Kerr modes with pair creation on a triangle with a tail

The a are boson annihilation operators, with no limit on the numbers n = a†a. Enclose the lowest eigenvalue E₀ of
  (a) H = a₄†a₄ + 3a₁†²a₁² + 3a₂†²a₂² + a₃†²a₃² + a₄†²a₄² − (a₁a₂ + a₁a₃ + 2a₁² + a₂a₃ + 2a₂² + 6a₃a₄ + 2a₃² + 8a₄² + h.c.)
  (b) H = 6a₁†a₁ + 6a₂†a₂ + 6a₃†a₃ − 4a₄†a₄ + 2a₁†²a₁² + 2a₂†²a₂² + a₃†²a₃² + a₄†²a₄² − (2a₁a₂ + 6a₁a₃ + 6a₁² + 6a₂a₃ + 6a₂² + 3a₃a₄ + 6a₃² + 3a₄² + h.c.)
  (c) H = a₁†a₁ + a₂†a₂ + 2a₃†a₃ + 2a₄†a₄ + a₁†²a₁² + a₂†²a₂² + 3a₃†²a₃² + a₄†²a₄² − (3a₁a₂ + 4a₁a₃ + 3a₁² + 3a₂a₃ + 4a₃a₄ + 12a₄² + h.c.)
  (d) H = 2a₁†a₁ + 2a₂†a₂ + 6a₃†a₃ + 3a₁†²a₁² + 3a₂†²a₂² + a₃†²a₃² + a₄†²a₄² − (4a₁a₂ + 4a₁a₃ + 2a₁² + 4a₂a₃ + 2a₂² + 3a₃a₄ + 4a₃² + 6a₄² + h.c.)

Bounds are rounded outwards (lower ones down, upper ones up). Percentages come from the rounded numbers as printed.

(a) With |A|² = A†A, put each term that changes the n's into a square:
  |a₁ − a₂†|² = 1 + a₁†a₁ + a₂†a₂ − (a₁a₂ + h.c.)
  (1/2)|2a₁ − a₃†|² = 1/2 + 2a₁†a₁ + (1/2)a₃†a₃ − (a₁a₃ + h.c.)
  (1/2)|2a₂ − a₃†|² = 1/2 + 2a₂†a₂ + (1/2)a₃†a₃ − (a₂a₃ + h.c.)
  (3/10)|5a₃ − 4a₄†|² = 24/5 + (15/2)a₃†a₃ + (24/5)a₄†a₄ − (6a₃a₄ + h.c.)
  (1/6)|−4 + 3a₁²|² = 8/3 + (3/2)a₁†²a₁² − (2a₁² + h.c.)
  (1/6)|−4 + 3a₂²|² = 8/3 + (3/2)a₂†²a₂² − (2a₂² + h.c.)
  (1/3)|−6 + a₃²|² = 12 + (1/3)a₃†²a₃² − (2a₃² + h.c.)
  (4/5)|−10 + a₄²|² = 80 + (4/5)a₄†²a₄² − (8a₄² + h.c.)
Since a†²a² = n(n − 1), what is left is −1562/15 and a function of each whole number n:
  (3/2)n₁(n₁ − 1) − 3n₁ ≥ −3, at n₁ = 1
  (3/2)n₂(n₂ − 1) − 3n₂ ≥ −3, at n₂ = 1
  (2/3)n₃(n₃ − 1) − (17/2)n₃ ≥ −63/2, at n₃ = 7
  (1/5)n₄(n₄ − 1) − (19/5)n₄ ≥ −20, at n₄ = 10
The squares are nonnegative, so adding all this gives E₀ ≥ −4849/30 ≥ −161.6334.

For an upper bound, take coherent states with α = (1, 1, 2.5, 3), which replace each a and a† by its α. Then ⟨H⟩ = 9 + 3 + 3 + 39.0625 + 81 − 2 − 2·2.5 − 4 − 2·2.5 − 4 − 12·7.5 − 4·6.25 − 16·9 = −143.9375.

Hence −161.6334 ≤ E₀ ≤ −143.9375, a gap of 12% of the trial energy's depth below the vacuum (at 0).

(b) Take
  2|a₁ − a₂†|² = 2 + 2a₁†a₁ + 2a₂†a₂ − (2a₁a₂ + h.c.)
  (1/2)|4a₁ − 3a₃†|² = 9/2 + 8a₁†a₁ + (9/2)a₃†a₃ − (6a₁a₃ + h.c.)
  |3a₂ − 2a₃†|² = 4 + 9a₂†a₂ + 4a₃†a₃ − (6a₂a₃ + h.c.)
  3|a₃ − a₄†|² = 3 + 3a₃†a₃ + 3a₄†a₄ − (3a₃a₄ + h.c.)
  (3/2)|−4 + a₁²|² = 24 + (3/2)a₁†²a₁² − (6a₁² + h.c.)
  (3/2)|−4 + a₂²|² = 24 + (3/2)a₂†²a₂² − (6a₂² + h.c.)
  (2/3)|−9 + a₃²|² = 54 + (2/3)a₃†²a₃² − (6a₃² + h.c.)
  (1/2)|−6 + a₄²|² = 18 + (1/2)a₄†²a₄² − (3a₄² + h.c.)
What is left is −267/2 and
  (1/2)n₁(n₁ − 1) − 4n₁ ≥ −10, at n₁ = 4
  (1/2)n₂(n₂ − 1) − 5n₂ ≥ −15, at n₂ = 5
  (1/3)n₃(n₃ − 1) − (11/2)n₃ ≥ −51/2, at n₃ = 9
  (1/2)n₄(n₄ − 1) − 7n₄ ≥ −28, at n₄ = 7
So E₀ ≥ −212.

For an upper bound, take coherent states with α = (2, 2, 3, 2.5). Then ⟨H⟩ = 6·4 + 6·4 + 6·9 − 4·6.25 + 2·16 + 2·16 + 81 + 39.0625 − 4·4 − 12·6 − 12·4 − 12·6 − 12·4 − 6·7.5 − 12·9 − 6·6.25 = −185.4375.

Hence −212 ≤ E₀ ≤ −185.4375, a gap of 14% of the trial energy's depth below the vacuum (at 0).

(c) Take
  3|a₁ − a₂†|² = 3 + 3a₁†a₁ + 3a₂†a₂ − (3a₁a₂ + h.c.)
  (1/3)|3a₁ − 4a₃†|² = 16/3 + 3a₁†a₁ + (16/3)a₃†a₃ − (4a₁a₃ + h.c.)
  3|a₂ − a₃†|² = 3 + 3a₂†a₂ + 3a₃†a₃ − (3a₂a₃ + h.c.)
  2|2a₃ − a₄†|² = 2 + 8a₃†a₃ + 2a₄†a₄ − (4a₃a₄ + h.c.)
  (1/2)|−6 + a₁²|² = 18 + (1/2)a₁†²a₁² − (3a₁² + h.c.)
  |−12 + a₄²|² = 144 + a₄†²a₄² − (12a₄² + h.c.)
What is left is −526/3 and
  (1/2)n₁(n₁ − 1) − 5n₁ ≥ −15, at n₁ = 5
  n₂(n₂ − 1) − 5n₂ ≥ −9, at n₂ = 3
  3n₃(n₃ − 1) − (43/3)n₃ ≥ −25, at n₃ = 3
  nothing on site 4
So E₀ ≥ −673/3 ≥ −224.3334.

For an upper bound, take coherent states with α = (2, 1.5, 1.5, 3.5). Then ⟨H⟩ = 4 + 2.25 + 2·2.25 + 2·12.25 + 16 + 5.0625 + 3·5.0625 + 150.0625 − 6·3 − 8·3 − 6·4 − 6·2.25 − 8·5.25 − 24·12.25 = −193.9375.

Hence −224.3334 ≤ E₀ ≤ −193.9375, a gap of 16% of the trial energy's depth below the vacuum (at 0).

(d) Take
  4|a₁ − a₂†|² = 4 + 4a₁†a₁ + 4a₂†a₂ − (4a₁a₂ + h.c.)
  (2/3)|3a₁ − 2a₃†|² = 8/3 + 6a₁†a₁ + (8/3)a₃†a₃ − (4a₁a₃ + h.c.)
  (2/3)|3a₂ − 2a₃†|² = 8/3 + 6a₂†a₂ + (8/3)a₃†a₃ − (4a₂a₃ + h.c.)
  (1/4)|4a₃ − 3a₄†|² = 9/4 + 4a₃†a₃ + (9/4)a₄†a₄ − (3a₃a₄ + h.c.)
  |−2 + a₁²|² = 4 + a₁†²a₁² − (2a₁² + h.c.)
  |−2 + a₂²|² = 4 + a₂†²a₂² − (2a₂² + h.c.)
  (2/3)|−6 + a₃²|² = 24 + (2/3)a₃†²a₃² − (4a₃² + h.c.)
  (6/7)|−7 + a₄²|² = 42 + (6/7)a₄†²a₄² − (6a₄² + h.c.)
What is left is −1027/12 and
  2n₁(n₁ − 1) − 8n₁ ≥ −12, at n₁ = 2
  2n₂(n₂ − 1) − 8n₂ ≥ −12, at n₂ = 2
  (1/3)n₃(n₃ − 1) − (10/3)n₃ ≥ −10, at n₃ = 5
  (1/7)n₄(n₄ − 1) − (9/4)n₄ ≥ −10, at n₄ = 8
So E₀ ≥ −1555/12 ≥ −129.5834.

For an upper bound, take coherent states with α = (1.4, 1.4, 2.2, 2.6). Then ⟨H⟩ = 2·1.96 + 2·1.96 + 6·4.84 + 3·3.8416 + 3·3.8416 + 23.4256 + 45.6976 − 8·1.96 − 8·3.08 − 4·1.96 − 8·3.08 − 4·1.96 − 6·5.72 − 8·4.84 − 12·6.76 = −105.7472.

Hence −129.5834 ≤ E₀ ≤ −105.7472, a gap of 23% of the trial energy's depth below the vacuum (at 0).